Ranking eight arrangements of He₂H₃⁵⁺ at R = 1.5 bohr

Two electrons (three for doublets and quartets) move in the continuum around fixed charges Z = 2, 2, 1, 1 and 1. In atomic units Ĥ is the sum of h = −∇²/2 − ΣZ/r for each electron and the Coulomb energies among the electrons and among the centres. With R = 1.5, the shapes are:
(a) the equilateral triangles H(1)–He(1)–H(2) and H(1)–H(3)–He(2), of side R, point in opposite directions from H(1), in one plane, with He(1) on the same side as H(3) (C2h)
(b) the equilateral triangles H(1)–He(1)–H(2) and H(1)–He(2)–H(3), of side R, point in opposite directions from H(1), in one plane, with He(1) on the same side as He(2) (C2v, in the yz plane)
(c) the equilateral triangles H(1)–He(1)–He(2) and H(1)–H(2)–H(3), of side R, point in opposite directions from H(1), in one plane, with He(1) on the same side as H(2) (C2v, in the yz plane)
(d) the equilateral triangles H(1)–He(1)–He(2) and H(1)–H(2)–H(3), of side R, point in opposite directions from H(1), in perpendicular planes (C2v, with He(1) at (0.75, 0, 0.93))
(e) H(2), He(1), He(2) and H(3) follow each other at steps of 60° on a circle of radius R about H(1) (C2v, in the yz plane)
(f) He(1), H(2), H(3) and He(2) follow each other at steps of 60° on a circle of radius R about H(1) (C2v, in the yz plane)
(g) H(1), He(1), H(2), He(2) and H(3) form a planar zigzag with bonds R and angles of 120° (C2v, in the yz plane)
(h) He(1), H(1), H(2), H(3) and He(2) form a planar zigzag with bonds R and angles of 120° (C2v, in the yz plane)
How are their lowest singlets, triplets, doublets and quartets ordered?

Bounds are rounded outwards (lower ones down, upper ones up). Widths come from the printed bounds.

Each shape's own Coulomb energy, and certified bounds on its lowest one-electron levels, are:

shape | centres' energy | lower bounds on the levels of h
(a) | 2·1/1.5 + 4·2/1.5 + 2·2/2.598 + 1/3 + 4/3 ≈ 9.873 | 1ag −4.709, 1bu −4.404, 2ag −3.429
(b) | 2·1/1.5 + 4·2/1.5 + 1/2.598 + 4/2.598 + 2·2/3 ≈ 9.925 | 1a₁ −4.763, 1b₂ −4.423, 2a₁ −3.513
(c) | 3·1/1.5 + 2·2/1.5 + 4/1.5 + 2·2/2.598 + 2·2/3 ≈ 10.206 | 1a₁ −5.161, 1b₂ −4.181, 2a₁ −3.843
(d) | 3·1/1.5 + 2·2/1.5 + 4/1.5 + 4·2/2.806 ≈ 10.184 | 1a₁ −5.160, 1b₁ −4.175, 2a₁ −3.840
(e) | 2·1/1.5 + 4·2/1.5 + 4/1.5 + 2·2/2.598 + 1/3 ≈ 11.206 | 1a₁ −5.472, 1b₂ −4.573, 2a₁ −3.812
(f) | 3·1/1.5 + 4·2/1.5 + 2·2/2.598 + 4/3 ≈ 10.206 | 1a₁ −4.773, 1b₂ −4.424, 2a₁ −3.630
(g) | 4·2/1.5 + 2·1/2.598 + 4/2.598 + 2·2/3.969 + 1/5.196 ≈ 8.843 | 1a₁ −4.516, 1b₂ −4.286, 2a₁ −3.129
(h) | 2·1/1.5 + 2·2/1.5 + 1/2.598 + 2·2/2.598 + 2·2/3.969 + 4/5.196 ≈ 7.702 | 1a₁ −3.826, 1b₂ −3.785, 2a₁ −3.252

The electrons' repulsion is positive, so filling those levels gives a lower bound, called bare. Bazley's bound restores part of the repulsion, by the Cauchy–Schwarz inequality 1/r₁₂ ≥ (Q r₁₂ Q)⁻¹ on a set Q of orbital pairs. Correlated Gaussians give the upper bound. If that lies below Bazley's bound ρ on the next level of the same symmetry (or a later one, if several are treated together), their residual, weighted by the inverse kinetic energy, gives a third lower bound (Temple and Lehmann). The lowest singlet has no node and so is totally symmetric, while for other spins the lower bounds are taken over every symmetry and Gaussians are tried in the likeliest. The leading configurations' weights are uncertified. Energies below include the centres' own, unrounded. Each enclosure's width is divided by the difference between the table's highest and lowest upper bounds, and braces group overlapping enclosures.

singlet | lowest found | bare | Bazley | best enclosure | width
(a) | ¹Ag (1ag)² 83% | 0.454 | 1.068 | [1.081734, 1.081877] | 0.014%
(b) | ¹A₁ (1a₁)² 85% | 0.398 | 1.045 | [1.067843, 1.067979] | 0.014%
(c) | ¹A₁ (1a₁)² 96% | −0.116 | 0.782 | [0.8311610, 0.8312204] | 0.0060%
(d) | ¹A₁ (1a₁)² 96% | −0.136 | 0.768 | [0.816281, 0.816661] | 0.038%
(e) | ¹A₁ (1a₁)² 95% | 0.262 | 1.162 | [1.2096669, 1.2097277] | 0.0062%
(f) | ¹A₁ (1a₁)² 86% | 0.660 | 1.292 | [1.317952, 1.318158] | 0.021%
(g) | ¹A₁ (1a₁)² 75% | −0.189 | 0.384 | [0.4005026, 0.4005913] | 0.0090%
(h) | ¹A₁ (1a₁)² 55% | 0.050 | 0.316 | [0.3308406, 0.3309214] | 0.0082%

So (h) < (g) < (d) < (c) < (b) < (a) < (e) < (f), with (h) the lowest of these by at least 0.0695812. Of 28 comparisons with the upper bounds, the bare bounds settle 5, Bazley's 27 and the best 28. Without the centres' energy the order is (e) < (c) < (d) < (f) < (b) < (a) < (g) < (h).

triplet | lowest found | bare | Bazley | best enclosure | width
(a) | ³Bu 1ag 1bu 99% | 0.759 | 1.181 | [1.1855092, 1.1855521] | 0.0029%
(b) | ³B₂ 1a₁ 1b₂ 99% | 0.738 | 1.186 | [1.1993467, 1.1993872] | 0.0028%
(c) | ³B₂ 1a₁ 1b₂ 99% | 0.864 | 1.502 | [1.5197150, 1.5197502] | 0.0024%
(d) | ³B₁ 1a₁ 1b₁ 99% | 0.849 | 1.490 | [1.512022, 1.512244] | 0.015%
(e) | ³B₂ 1a₁ 1b₂ 99% | 1.161 | 1.783 | [1.8038137, 1.8038584] | 0.0030%
(f) | ³B₂ 1a₁ 1b₂ 99% | 1.009 | 1.440 | [1.4541944, 1.4542449] | 0.0034%
(g) | ³B₂ 1a₁ 1b₂ 99% | 0.041 | 0.452 | [0.4600266, 0.4600497] | 0.0016%
(h) | ³B₂ 1a₁ 1b₂ 99% | 0.091 | 0.318 | [0.3327033, 0.3327523] | 0.0033%

So (h) < (g) < (a) < (b) < (f) < (d) < (c) < (e), with (h) the lowest of these by at least 0.1272743. Of 28 comparisons with the upper bounds, the bare bounds settle 12, Bazley's 27 and the best 28. Without the centres' energy the order is (e) < (f) < (b) < (a) < (c) < (d) < (g) < (h).

doublet | lowest found | bare | Bazley | best enclosure | width
(a) | ²Bu | −3.950 | −2.143 | [−2.1141, −2.0767] | 5.3%
(b) | ²B₂ | −4.025 | −2.150 | [−2.1102, −2.0743] | 5.1%
(c) | ²A₁ | −4.297 | −1.977 | [−1.9488, −1.9040] | 6.3%
(e) | ²B₂ | −4.311 | −1.956 | [−1.8815, −1.8435] | 5.4%
(f) | ²B₂ | −3.764 | −1.982 | [−1.9337, −1.8883] | 6.4%
(g) | ²B₂ | −4.475 | −2.658 | [−2.5778, −2.5508] | 3.8%
(h) | ²B₂ | −3.735 | −2.454 | [−2.454, −2.374] | 11%

No doublet was sought for (d). For the others (g) < (h) < {(a), (b)} < {(c), (f)} < (e), with (g) the lowest of these by at least 0.0968. Of 21 comparisons with the upper bounds, the bare bounds settle 0, Bazley's 17 and the best 19. Without the centres' energy the order is (e) < {(c), (f)} < (b) < (a) < (g) < (h).

quartet | lowest found | bare | Bazley | best enclosure | width
(a) | ⁴Bu | −2.670 | −1.165 | [−1.165, −1.1372] | 2.1%
(b) | ⁴B₂ | −2.775 | −1.269 | [−1.269, −1.2347] | 2.6%
(c) | ⁴B₂ | −2.979 | −1.324 | [−1.3105, −1.2897] | 1.6%
(e) | ⁴B₂ | −2.651 | −0.850 | [−0.8425, −0.8037] | 3.0%
(f) | ⁴B₂ | −2.621 | −1.176 | [−1.1665, −1.1266] | 3.0%
(g) | ⁴B₂ | −3.088 | −1.625 | [−1.625, −1.580] | 3.4%
(h) | ⁴B₂ | −3.161 | −2.148 | [−2.1301, −2.1143] | 1.2%

No quartet was sought for (d). For the others (h) < (g) < (c) < (b) < {(f), (a)} < (e), with (h) the lowest of these by at least 0.4893. Of 21 comparisons with the upper bounds, the bare bounds settle 0, Bazley's 20 and the best 20. Without the centres' energy the order is (e) < (c) < (f) < (b) < (a) < (g) < (h).